A quantum dot of 24 unit cubes in four layers

Layer 1:
· · · ·
· · A ·
· · · ·
B · · ·

Layer 2:
· · C ·
· · D ·
E F G ·
H I · ·

Layer 3:
J K L ·
M N O ·
P Q R S
T U V ·

Layer 4:
· · · ·
W X · ·
· · · ·
· · · ·

Layers are stacked along z, with x to the right and y up the page. Bound the lowest eigenvalue λ of the continuum −∇² in the union of A to X, with ψ = 0 on its surface. Where is the coarse lower bound's slack?

Bounds are rounded outwards (lower ones down, upper ones up). Gaps come from the printed bounds.

Enlarging the dot lowers λ, so the enclosing 4×4×4 box gives λ ≥ π²(1/16 + 1/16 + 1/16) ≥ 1.850. The ball of the same volume 24, with a radius just under 1.7895, lies lower too (Faber–Krahn), so λ ≥ π²/1.7895² ≥ 3.082. Along a wall-to-wall chord of length ℓ, the kinetic energy is at least π²/ℓ² per unit probability. Summed over the axis-parallel chords through a point, 1/ℓ² is 1/16 + 1/9 + 1/9 = 41/144 in O and T; 1/16 + 1/16 + 1/4 = 3/8 in P, Q and R; 1/16 + 1/9 + 1/4 = 61/144 in L, M, N and U; 1/9 + 1/9 + 1/4 = 17/36 in G; 1/9 + 1/4 + 1/4 = 11/18 in E, F and H; 1/4 + 1/4 + 1/4 = 3/4 in I; and no less in A, B, C, D, J, K, S, V, W and X. So λ ≥ 41π²/144 ≥ 2.810.

A plane section, which costs at least its own lowest level (certified separately), can replace two of the chords. Each cube then pays for its section and for the chord normal to it.

normal | sections and their lower bounds | a cheapest cube | λ ≥
x | ACDGLORV 3.21; BEHJMPTW 4.46; FIKNQUX 4.65; S 19.73 | R: 3.21 + π²/16 | 3.82
y | EFGPQRS 3.49; BHITUV 4.48; ADMNOWX 4.66; CJKL 9.35 | P: 3.49 + π²/16 | 4.10
z | JKLMNOPQRSTUV 1.65; CDEFGHI 4.66; WX 12.33; A, B 19.73 | O: 1.65 + π²/9 | 2.74

The inscribed 2×2×2 box EFHIPQTU gives λ ≤ 3π²/4 ≤ 7.403. A better trial state mixes the normalized ground states of three boxes, each extended by zero: u₁ on EFHIPQTU (2×2×2, level 7.403), u₂ on JKLMNOPQRTUV (3×4×1, level 11.59) and u₃ on EFGPQR (3×1×2, level 13.44). Where they overlap, (∫uᵢuⱼ, ∫∇uᵢ·∇uⱼ) is (0.291, 1.23) for u₁u₂; (0.486, 2.94) for u₁u₃; (0.347, 1.46) for u₂u₃. These are rounded to the safe side, and ψ = 10u₁ + 2u₂ + u₃ has ∫ψ² ≥ 127.748 and ∫|∇ψ|² ≤ 913.94, so λ ≤ 7.155.

Hersch's method gives each shared face its own number p, and adds p∫ψ² over that face to the energy on one side and −p∫ψ² on the other, which changes nothing in total. Each cube then separates into intervals with these Robin coefficients at their ends (∞ at walls), and λ is at least the lowest cube's level. The table gives each interval's two coefficients and its ground state, with rounded constants and coordinates measured within the cube, and adds up the exact levels, each rounded down.

cube | x ends: ground state | y | z | level ≥
A | (∞, ∞): sin(πx) | (∞, ∞): sin(πy) | (∞, −3.7): sinh(3.70z) | 9.86 + 9.86 − 13.66 = 6.06
B | (∞, ∞): sin(πx) | (∞, ∞): sin(πy) | (∞, −3.7): sinh(3.70z) | 9.86 + 9.86 − 13.66 = 6.06
C | (∞, ∞): sin(πx) | (−1.4, ∞): sinh(1.14(1−y)) | (∞, −1.7): sinh(1.55z) | 9.86 − 1.31 − 2.42 = 6.13
D | (∞, ∞): sin(πx) | (−1.7, 1.4): cosh(1.71(1−y) + 1.2) | (3.7, −1.2): sinh(1.04z + 0.29) | 9.86 − 2.93 − 1.10 = 5.83
E | (∞, −0.3): sin(1.35x) | (0.1, ∞): sin(1.63(1−y)) | (∞, −0.5): sin(1.17z) | 1.82 + 2.66 + 1.35 = 5.83
F | (0.3, 0.9): cos(1.01x − 0.29) | (0.7, ∞): sin(1.92(1−y)) | (∞, −0.6): sin(1.05z) | 1.02 + 3.68 + 1.10 = 5.80
G | (−0.9, ∞): sin(0.542(1−x)) | (∞, 1.7): sin(2.22y) | (∞, −0.8): sin(0.759z) | 0.29 + 4.94 + 0.57 = 5.80
H | (∞, −0.3): sin(1.35x) | (∞, −0.1): sin(1.50y) | (3.7, 0.1): sin(1.31z + 0.34) | 1.82 + 2.26 + 1.70 = 5.78
I | (0.3, ∞): sin(1.74(1−x)) | (∞, −0.7): sin(0.921y) | (∞, −0.2): sin(1.43z) | 3.03 + 0.84 + 2.05 = 5.92
J | (∞, −0.6): sin(1.05x) | (−2.3, ∞): sinh(2.25(1−y)) | (∞, ∞): sin(πz) | 1.10 − 5.06 + 9.86 = 5.90
K | (0.6, −0.3): sin(0.330x + 0.50) | (−2.1, ∞): sinh(2.03(1−y)) | (∞, ∞): sin(πz) | 0.10 − 4.12 + 9.86 = 5.84
L | (0.3, ∞): sin(1.74(1−x)) | (−1.6, ∞): sinh(1.43(1−y)) | (1.7, ∞): sin(2.22(1−z)) | 3.03 − 2.04 + 4.94 = 5.93
M | (∞, −0.5): sin(1.17x) | (−1.1, 2.3): sinh(0.983(1−y) + 0.46) | (∞, 2.2): sin(2.33z) | 1.35 − 0.97 + 5.41 = 5.79
N | (0.5, 0.3): cos(0.861x − 0.53) | (−1, 2.1): sinh(0.861(1−y) + 0.44) | (∞, 2.8): sin(2.43z) | 0.74 − 0.75 + 5.89 = 5.88
O | (−0.3, ∞): sin(1.35(1−x)) | (−0.8, 1.6): sinh(0.617(1−y) + 0.41) | (1.2, ∞): sin(2.09(1−z)) | 1.82 − 0.39 + 4.37 = 5.80
P | (∞, −0.5): sin(1.17x) | (0.3, 1.1): cos(1.07y − 0.27) | (0.5, ∞): sin(1.84(1−z)) | 1.35 + 1.14 + 3.37 = 5.86
Q | (0.5, 0.7): cos(1.04x − 0.45) | (0.4, 1): cos(1.09y − 0.35) | (0.6, ∞): sin(1.88(1−z)) | 1.08 + 1.19 + 3.53 = 5.80
R | (−0.7, 3.7): sin(0.451(1−x) + 0.12) | (1.5, 0.8): cos(1.36y − 0.83) | (0.8, ∞): sin(1.96(1−z)) | 0.20 + 1.85 + 3.83 = 5.88
S | (−3.7, ∞): sinh(3.70(1−x)) | (∞, ∞): sin(πy) | (∞, ∞): sin(πz) | −13.66 + 9.86 + 9.86 = 6.06
T | (∞, −0.3): sin(1.35x) | (∞, −0.3): sin(1.35y) | (−0.1, ∞): sin(1.50(1−z)) | 1.82 + 1.82 + 2.26 = 5.90
U | (0.3, 1.6): cos(1.18x − 0.25) | (∞, −0.4): sin(1.26y) | (0.2, ∞): sin(1.69(1−z)) | 1.39 + 1.59 + 2.85 = 5.83
V | (−1.6, ∞): sinh(1.43(1−x)) | (∞, −1.5): sinh(1.29y) | (∞, ∞): sin(πz) | −2.04 − 1.66 + 9.86 = 6.16
W | (∞, −0.8): sin(0.759x) | (∞, ∞): sin(πy) | (−2.2, ∞): sinh(2.14(1−z)) | 0.57 + 9.86 − 4.58 = 5.85
X | (0.8, ∞): sin(1.96(1−x)) | (∞, ∞): sin(πy) | (−2.8, ∞): sinh(2.78(1−z)) | 3.83 + 9.86 − 7.72 = 5.97

Hence λ ≥ 5.78, set by H, which beats the planes' 4.10. Subdividing tightens this. Each row below uses the optimal p on its grid for the lower bound, and Rayleigh–Ritz with piecewise triquadratic functions for the upper one. Graded parts grow as 1:3:5 from both ends.

parts per side | numbers p | functions | lower | upper | gap/upper | time
1 | 37 | 77 | 5.85 | 6.65 | 12% | 8 ms
2 equal | 436 | 1027 | 6.14 | 6.54 | 6.1% | 50 ms
4 equal | 4048 | 10151 | 6.31 | 6.50 | 2.9% | 0.9 s
4 graded | 4048 | 10151 | 6.36 | 6.49 | 2.0% | 1.0 s
6 graded | 14292 | 36587 | 6.417 | 6.480 | 0.97% | 13 s

With undivided cubes, the best p makes all 24 levels equal, and their Lagrange multipliers act as probabilities. On the best trial state the 24 inequalities have a total slack of 6.480 − 5.85 ≈ 0.63. The shares, uncertified, are:

cube | multiplier | trial probability | slack
Q | 21.9% | 21.3% | 25.5%
F | 13.6% | 13.7% | 15.4%
U | 8.9% | 11.6% | 8.2%
P | 8.6% | 10.7% | 10.2%
I | 7.5% | 9.0% | 3.8%
E | 6.0% | 8.2% | 1.4%
H | 5.8% | 7.4% | 5.1%
T | 4.3% | 7.3% | 0.2%
R | 6.6% | 3.9% | 6.0%
N | 5.5% | 2.2% | 8.3%
G | 3.3% | 1.6% | 6.4%
M | 1.8% | 0.9% | 3.3%
O | 2.5% | 0.9% | 2.2%
V | 1.0% | 0.7% | 1.9%
D | 1.0% | 0.2% | 0.7%
X | 0.7% | 0.1% | 0.4%
B | 0.1% | 0.1% | 0.5%
the other seven together | 0.9% | 0.2% | 0.5%